Certifying the spin gap of a C₁₂H₁₂ non-Kekulé diradical with one square in the Pariser–Parr–Pople model

The molecule is C₁₂H₁₂, with the SMILES [CH2]C(=C)C(=C)C([CH2])=CC1=CC=C1. Its 12 carbons, numbered in that order, have one π orbital each, and the 12 bonds are 1–2–3, 4–5, 6–7, 8–9–10–11–12, 2–4, 4–6, 6–8 and 9–12. The Hamiltonian is H = −t Σ hᵢⱼ + U Σ nᵢ↑nᵢ↓ + Σ Vᵢⱼ(nᵢ − 1)(nⱼ − 1), where hᵢⱼ = Σσ (c†ᵢσ cⱼσ + h.c.) hops along a bond. Here t = 2.4 eV and U = 8 eV. The geometry is idealized as flat, with bonds of 1.4 Å, regular rings, radial bonds from the rings and 120° angles in the chains; 1–2–4–5, 2–4–6–8, 4–6–8–9 and 6–8–9–12 are trans. The last sum has each pair of atoms once. At r Å apart, Vᵢⱼ is the screened form U/(2√(1 + 0.6117r²)) rounded to 0.01 eV, which at the shortest distances gives 2.70 eV at 1.40 Å, 2.17 eV at 1.98 Å and 1.87 eV at 2.42 Å.

For 12 π electrons in this finite lattice model, E(S) is the lowest energy with total spin S. Which spin lies lowest, and by how much?

Bounds are rounded outwards (lower ones down, upper ones up). Gaps and ratios come from the rounded numbers.

The Hückel levels are ±5.452, ±4.877, ±3.394, ±1.754, ±1.006 and 0 (twice) eV, so 12 free electrons leave an open shell, with two in the two orbitals at 0 eV. That level is spanned by |1⟩ − |3⟩ and |10⟩ − |12⟩, which share no atom. Atoms 1, 3, 4, 7, 8, 10 and 12 form one sublattice, against five in the other, so Ovchinnikov's rule suggests S = 1. The table has the first four of the seven possible spins.

S | multiplets | free electrons | E(S) ≤ (Lanczos vector)
0 | 226,512 | −32.97 | −20.9378
1 | 382,239 | −32.97 | −20.9468
2 | 196,625 | −30.95 | −19.6002
3 | 44,044 | −27.45 | −17.6215

The trial states suggest Δ = E(0) − E(1) ≈ 0.0090 eV, but a positive lower bound on Δ needs a lower bound on E(0) above −20.9468 eV. We minimize ⟨H⟩ over moments for which ⟨A†B⟩ is a positive semidefinite matrix, and verify the dual solution in interval arithmetic. The sector enters as ⟨A†Z⟩ = 0 for Z = Σnᵢ − 12 and the total Sᶻ − S and S⁺, which annihilate a multiplet's top state. Moments are averaged over particle–hole conjugation. Rung 0 draws A and B from 1, cᵢσ, nᵢ, nᵢ↑nᵢ↓, cᵢ↑cᵢ↓ and the spins Sᵢ, and each later rung adds a family, all together with adjoints, spin-rotated images and i ↔ j.

rung | added | moments | seconds | E(0) ≥ | E(1) ≥ | Δ ≥ | Δ ≤
0 | – | 311 and 552 | 0.4 | −32.9668 | −32.9668 | −12.0200 | 12.0290
1 | nᵢ↓cᵢ↑ on the 12 atoms | 408 and 750 | 0.7 | −23.8413 | −23.4244 | −2.8945 | 2.4866
2 | c†ᵢσ cⱼσ′ and cᵢσ cⱼσ′ on the 12 bonds | 870 and 1855 | 5.9 | −22.8040 | −22.4319 | −1.8572 | 1.4941
3 | Sᶻᵢcⱼ↑ + S⁻ᵢcⱼ↓ on the 12 bonds | 1210 and 2535 | 13 | −21.6706 | −21.5054 | −0.7238 | 0.5676
4 | nᵢcⱼ↑ on the 12 bonds | 1750 and 3629 | 31 | −21.5285 | −21.4094 | −0.5817 | 0.4716

No rung proves Δ > 0: the last leaves 0.5907 eV between the bounds on E(0), which is 66 times the expected gap. The differences of each rung's two lower bounds, −0.4169, −0.3721, −0.1652 and −0.1191 eV from rung 1 on, are only estimates, and rungs 1, 2, 3 and 4 have the sign opposite to the trial states'.

Fixing Sᶻ = 0 alone could never prove this order, since the triplet has such a component too. At rung 2 the bound with no condition on the spin is −22.8175 eV, against −22.8040 eV for S = 0.

Some uncertified moments at rung 4, beside the trial states', are:

moment | S = 0, optimum | S = 0, trial | S = 1, optimum | S = 1, trial
⟨Sᶻ₁⟩ | 0.000 | 0.000 | 0.265 | 0.297
⟨Sᶻ₂⟩ | 0.000 | 0.000 | −0.063 | −0.079
⟨Sᶻ₃⟩ | 0.000 | 0.000 | 0.265 | 0.296
⟨Sᶻ₄⟩ | 0.000 | 0.000 | 0.022 | 0.031
⟨Sᶻ₅⟩ | 0.000 | 0.000 | −0.013 | −0.054
⟨Sᶻ₆⟩ | 0.000 | 0.000 | −0.014 | −0.026
⟨Sᶻ₇⟩ | 0.000 | 0.000 | 0.084 | 0.060
⟨Sᶻ₈⟩ | 0.000 | 0.000 | 0.044 | 0.061
⟨h₁₂⟩ | 1.172 | 1.189 | 1.178 | 1.188
⟨h₂₃⟩ | 1.171 | 1.191 | 1.178 | 1.190
⟨h₂₄⟩ | 0.746 | 0.658 | 0.723 | 0.664
⟨h₄₅⟩ | 1.469 | 1.532 | 1.461 | 1.524
⟨h₄₆⟩ | 0.746 | 0.685 | 0.760 | 0.691
⟨h₆₇⟩ | 1.361 | 1.462 | 1.337 | 1.454
⟨h₆₈⟩ | 0.913 | 0.813 | 0.926 | 0.819
⟨h₈₉⟩ | 1.317 | 1.389 | 1.304 | 1.383
electrons per orbital at −1.754 | 1.831 | 1.832 | 1.826 | 1.828
electrons per orbital at −1.006 | 1.690 | 1.756 | 1.668 | 1.746
electrons per orbital at 0.000 | 1.000 | 1.000 | 1.000 | 1.000
electrons per orbital at 1.006 | 0.310 | 0.244 | 0.332 | 0.254

For the plain Hubbard model on the same graph, in units of t, the first rungs give these lower bounds on Δ.

model | E(1) ≤ | E(0) ≤ | difference | rung 1 | rung 2 | rung 3
Hubbard, U = 1t | −11.229 | −11.229 | 0.000 | −0.331 | −0.290 | −0.093
Hubbard, U = 2t | −9.202 | −9.200 | 0.002 | −0.712 | −0.639 | −0.211
Hubbard, U = 4t | −6.407 | −6.393 | 0.014 | −1.197 | −1.051 | −0.366